Ising model on the Shastry–Sutherland lattice, with J₁, J₂, J₃, J₅, J₆ and h

The infinite Shastry–Sutherland lattice has sites (1,−2), (−2,−1), (2,1), (−1,2), repeated with periods (6,0) and (0,6), with metric R² = x² + y². Each site has a spin σ = ±1, and H = Σ J σᵢσⱼ − Σ h σᵢ, counting each pair once, with couplings labelled by symmetry class.

class | R² | example | pairs per site
1 | 8 | (4,−1) to (2,1) | 1/2
2 | 10 | (2,1) to (−1,2) | 2
3 | 20 | (−2,−1) to (2,1) | 1
5 | 34 | (1,−2) to (−4,1) | 2
6 | 36 | (−4,1) to (2,1) | 2

Bound the ground-state energy per site, E₀, for (J₁, J₂, J₃, J₅, J₆, h) = (5, 3, 1, 1, 2, 11), (6, 4, 4, 4, 3, 19) and (4, 4, 2, −1, 1, 4).

With spatial averages M = ⟨σ⟩ and C = ⟨σᵢσⱼ⟩, the energy per site is E = (1/2)J₁C₁ + 2J₂C₂ + J₃C₃ + 2J₅C₅ + 2J₆C₆ − hM. An inequality that holds in every state of a small cluster can be averaged over all the cluster's symmetry images. That makes it a linear constraint on these moments in any configuration, periodic or not. Below, a, b, c, … are the values on a cluster's sites, in order, and brackets give the classes of their pairs. Each step adds a constraint that the last optimum violates, and minimizes E again. The steps were picked from a wider search, with the final certificate known.

For (5, 3, 1, 1, 2, 11), E = −11M + (5/2)C₁ + 6C₂ + C₃ + 2C₅ + 4C₆. Term by term, E ≥ −53/2 at the moments (M, C₁, C₂, C₃, C₅, C₆) = (1, −1, −1, −1, −1, −1).
On the pair a (2,1), b (−1,2) [in class 2], L₁ = ⟨(1−a)(1−b)⟩ = 1 − 2M + C₂ ≥ 0. It was −2 at the last optimum; now linear programming gives E ≥ −31/2 at (0, −1, −1, −1, −1, −1).
On the triangle a (1,−2), b (−1,2), c (1,4) [bc in class 1; ab in 3; ac in 6], ⟨(a+b+c)²⟩ = 3 + 2C₁ + 2C₃ + 2C₆ ≥ 1, as the sum is odd, so L₂ = 1 + C₁ + C₃ + C₆ ≥ 0. It was −2; now E ≥ −27/2 at (0, −1, −1, 1, −1, −1).
On a (−4,1), b (2,1), c (−1,2), d (1,4) [cd in 1; ac, bc, bd in 2; ad in 5; ab in 6], ⟨(a+b+c+d−1)²⟩ = 5 − 8M + 2C₁ + 6C₂ + 2C₅ + 2C₆ ≥ 1, so L₃ = 2 − 4M + C₁ + 3C₂ + C₅ + C₆ ≥ 0. It was −4; now E ≥ −19/2 at (1, 1, 1, −1, −1, −1).
On (−4,1), (2,1) [in class 6], L₄ = ⟨(1−a)(1−b)⟩ = 1 − 2M + C₆ ≥ 0. It was −2; now E ≥ −13/2 at (1, −1, 1, −1, −1, 1).
On (−2,−1), (2,1) [in class 3], L₅ = ⟨(1−a)(1−b)⟩ = 1 − 2M + C₃ ≥ 0. It was −2, but (0, 1, −1, −1, 1, −1) still reaches −13/2.
On a (1,−2), b (−2,−1), c (−4,1), d (2,1), e (−1,2), f (1,4) [bc, ef in 1; ab, ad, be, ce, de, df in 2; ae, bd in 3; ac, bf, cf in 5; af, cd in 6], ⟨(a+b+c+d+e+f−1)²⟩ = 7 − 12M + 4C₁ + 12C₂ + 4C₃ + 6C₅ + 4C₆ ≥ 1, so L₆ = 3 − 6M + 2C₁ + 6C₂ + 2C₃ + 3C₅ + 2C₆ ≥ 0. It was −2; now E ≥ −37/6 at (1/3, −1/3, −1/3, −1/3, 1, −1/3).
On (−1,−4), (2,1), (1,4) [bc in 2; ab in 5; ac in a further class 8, with R² = 68], (b+c−a)² ≥ 1 gives 1 + C₂ − C₅ − C₈ ≥ 0. On the parallelogram a (−2,−1), b (4,−1), c (−4,1), d (2,1) [ac, bd in 1; ad in 3; ab, cd in 6; bc in 8], ⟨(a+b+c+d−1)²⟩ = 5 − 8M + 4C₁ + 2C₃ + 4C₆ + 2C₈ ≥ 1, so 2 − 4M + 2C₁ + C₃ + 2C₆ + C₈ ≥ 0. Adding these two cancels C₈ and leaves L₇ = 3 − 4M + 2C₁ + C₂ + C₃ − C₅ + 2C₆ ≥ 0. It was −4/3; now E ≥ −35/6 at (1/3, −1, 1/3, 1/3, −1/3, −1/3).
The certificate is E + 35/6 = (1/12)L₂ + (5/4)L₃ + (3/2)L₄ + (1/3)L₆ + (1/4)L₇, in which no term is negative. From above, a search of periodic cells suggests σ = −1 only at (1,−14), (4,−7), (5,−4), (1,−2), (−16,1), (2,1), (−13,2), (−1,2), (−2,5), (1,10), with periods (6,6), (18,−18) (24-site cell). Per cell 10 of 12, 24 of 48, 8 of 24, 24 of 48 and 40 of 48 pairs are antiparallel, and the moments are (1/6, −2/3, 0, 1/3, 0, −2/3), so E₀ = −35/6.
Relative to the ordering energy (a uniformly random configuration’s energy minus this one’s), 35/6, the gap went 354%, 166%, 131%, 63%, 11%, 11%, 5.7%, 0, and dropping one constraint reopens it to 0.52% (L₂), 20% (L₃), 34% (L₄), 11% (L₆) or 5.7% (L₇). The simpler choice of σ = −1 only where 3x + y ≡ 1, 11 mod 12 (8-site cell) has moments (0, −1, 0, 1, 0, −1), so the certificate's nonzero term is L₆ = 1, and it lies (1/3)·1 = 1/3 above the lower bound.

For (6, 4, 4, 4, 3, 19), E = −19M + 3C₁ + 8C₂ + 4C₃ + 8C₅ + 6C₆. With L₁ to L₇, E ≥ −127/9 at (2/3, −1, 7/9, 1/3, −1, 1/3).
On (1,−2), (−4,1) [in class 5], L₈ = ⟨(1−a)(1−b)⟩ = 1 − 2M + C₅ ≥ 0. It was −4/3; now E ≥ −37/3 at (0, 1, 1/3, −1, −1, −1).
On a (−2,−1), b (4,−1), c (2,1), d (1,4) [bc in 1; cd in 2; ac in 3; ad, bd in 5; ab in 6], ⟨(a+b+c+d−1)²⟩ = 5 − 8M + 2C₁ + 2C₂ + 2C₃ + 4C₅ + 2C₆ ≥ 1, so L₉ = 2 − 4M + C₁ + C₂ + C₃ + 2C₅ + C₆ ≥ 0. It was −2/3; now E ≥ −11 at (0, 1, 0, 0, −1, −1).
On a (−1,−4), b (5,−4), c (1,−2), d (−4,1), e (2,1), f (−1,2), g (1,4), add these lines, whose means follow the arrows:
  −(a + b + d + e + f + g) − 2c → −8M
  ac → C₁
  ce + df + eg → 3C₂
  bc + cf → 2C₃
  ad + ae + be + cd + dg → 5C₅
  ab + af + cg + de → 4C₆
Over 2⁷ states the least sum is −5, so L₁₀ = 5 − 8M + C₁ + 3C₂ + 2C₃ + 5C₅ + 4C₆ ≥ 0. It was −3; now E ≥ −10 at (2/5, 2/5, 0, −1/5, −1/5, −1/5).
On a (1,−2), b (−2,−1), c (4,−1), d (−4,1), e (2,1), f (−1,2), g (1,4), k (4,5), add:
  −k − 2(b + c + d + f) − 3(a + e + g) → −18M
  ce + fg → 2C₁
  ab + ac + ae + df + ef + eg → 6C₂
  af + be + ek → 3C₃
  ad + bg + cf + cg + dg + fk → 6C₅
  2ag + bc + ck + de → 5C₆
Over 2⁸ states the least sum is −8, so L₁₁ = 8 − 18M + 2C₁ + 6C₂ + 3C₃ + 6C₅ + 5C₆ ≥ 0. It was −6/5; now E ≥ −37/4 at (1/4, −1/6, 0, 1/2, −1/2, −1/3).
The certificate is E + 37/4 = (7/16)L₆ + (1/16)L₈ + (1/2)L₉ + (3/8)L₁₀ + (5/8)L₁₁. Take σ = −1 only where x − y ≡ 1, 5, 11, 15, 19 mod 24 (16-site cell). Per cell 2 of 8, 16 of 32, 12 of 16, 24 of 32 and 16 of 32 pairs are antiparallel, and the moments are (1/4, 1/2, 0, −1/2, −1/2, 0), so E₀ = −37/4.
Relative to the ordering energy, 37/4, the gap went 53%, 33%, 19%, 8.1%, 0, and dropping one constraint reopens it to 19% (L₆), 0.39% (L₈), 3.6% (L₉), 12% (L₁₀) or 8.1% (L₁₁). The simpler choice of σ = −1 only where x − y ≡ 0, 4, 5 mod 9 (12-site cell) has moments (1/3, 1/3, 1/3, −1/3, −1/3, −1/3), so the certificate's nonzero term is L₆ = 4/3, and it lies (7/16)·(4/3) = 7/12 above the lower bound.

For (4, 4, 2, −1, 1, 4), E = −4M + 2C₁ + 8C₂ + 2C₃ − 2C₅ + 2C₆. With L₁ to L₁₁, E ≥ −32/3 at (−1/3, −1, −1, −1, 1, 1).
On (2,1), (−1,2), (1,4) [bc in 1; ab, ac in 2], (a+b+c)² ≥ 1 gives L₁₂ = 1 + C₁ + 2C₂ ≥ 0. It was −2, but (−1/3, 1, −1, −1, 1, −1) still reaches −32/3.
On (1,−2), (2,1), (1,4) [ab, bc in 2; ac in 6], (a+b+c)² ≥ 1 gives L₁₃ = 1 + 2C₂ + C₆ ≥ 0. It was −2; now E ≥ −8 at (1/4, 0, −1/2, −1/2, 1, 0).
On (4,−1), (−1,2), (1,4) [bc in 1; ab, ac in 5], (b+c−a)² ≥ 1 gives L₁₄ = 1 + C₁ − 2C₅ ≥ 0. It was −1, but (0, 1, −1, −1, 1, 1) still reaches −8.
On (1,−2), (2,1), (−1,2) [ab, bc in 2; ac in 3], (a+b+c)² ≥ 1 gives L₁₅ = 1 + 2C₂ + C₃ ≥ 0. It was −2; now E ≥ −128/21 at (1/3, 5/21, −1/3, −1/3, 13/21, −1/3).
On a (−4,−5), b (2,−5), c (−1,−4), d (5,−4), e (−5,−2), f (1,−2), g (−2,−1), k (4,−1), l (−4,1), m (2,1), o (−1,2), p (5,2), r (−5,4), s (1,4), t (−2,5), u (4,5), add:
  −3(a + b + c + d + e + f + g + k + l + m + o + p + r + s + t + u) → −48M
  3(cf + gl + km + os) → 12C₁
  6(ae + bd + pu + rt) + 3(ac + bc + bf + dk + eg + el + kp + lr + mp + ot + st + su) + 2(cg + fg + fk + fm + go + lo + mo + ms) → 76C₂
  3(ag + bk + ce + df + lt + mu + or + ps) + 2(fo + gm) → 28C₃
  −(ck + cl + ks + ls) − 2(cm + fl + gs + ko) → −12C₅
  3(al + cd + ku + rs) + 2(co + fs + gk + lm) → 20C₆
Over 2¹⁶ states the least sum is −44, so L₁₆ = 11 − 12M + 3C₁ + 19C₂ + 7C₃ − 3C₅ + 5C₆ ≥ 0. It was −94/21; now E ≥ −36/7 at (1/4, 0, −1/2, 3/7, 1/2, 0).
On the sites of L₁₆, add:
  −2(a + b + c + d + e + f + g + k + l + m + o + p + r + s + t + u) → −32M
  2(cf + gl + km + os) → 8C₁
  3(ae + bd + pu + rt) + 2(bc + bf + cg + eg + el + fg + fk + fm + go + kp + lo + mo + mp + ms + ot + st) + ac + dk + lr + su → 48C₂
  ag + bk + ce + df + lt + mu + or + ps → 8C₃
  −(af + cm + dm + fl + gr + gs + ko + ou) → −8C₅
  2(al + cd + ku + rs) + co + fs + gk + lm → 12C₆
Over 2¹⁶ states the least sum is −28, so L₁₇ = 7 − 8M + 2C₁ + 12C₂ + 2C₃ − 2C₅ + 3C₆ ≥ 0. It was −8/7; now E ≥ −5 at (3/32, −3/8, −5/16, 0, 5/16, −3/8).
The certificate is E + 5 = (1/2)L₁₂ + (3/8)L₁₃ + (1/2)L₁₄ + (1/4)L₁₆ + (1/8)L₁₇. Take σ = −1 only where y ≡ 1, 4, 8, 11 mod 12 (8-site cell). Per cell 2 of 4, 12 of 16, 4 of 8, 4 of 16 and 8 of 16 pairs are antiparallel, and the moments are (0, 0, −1/2, 0, 1/2, 0), so E₀ = −5.
Relative to the ordering energy, 5, the gap went 113%, 113%, 60%, 60%, 22%, 2.9%, 0, and dropping one constraint reopens it to 5.5% (L₁₂), 8.6% (L₁₃), 15% (L₁₄), 6.7% (L₁₆) or 2.9% (L₁₇). The simpler choice of σ = −1 only where y ≡ 2 mod 3 (4-site cell) has moments (0, −1, 0, −1, 0, 1), so the certificate's nonzero terms are L₁₃ = 2, L₁₆ = 6 and L₁₇ = 6, and it lies (3/8)·2 + (1/4)·6 + (1/8)·6 = 3 above the lower bound.

The searches whose results were kept took 3 s.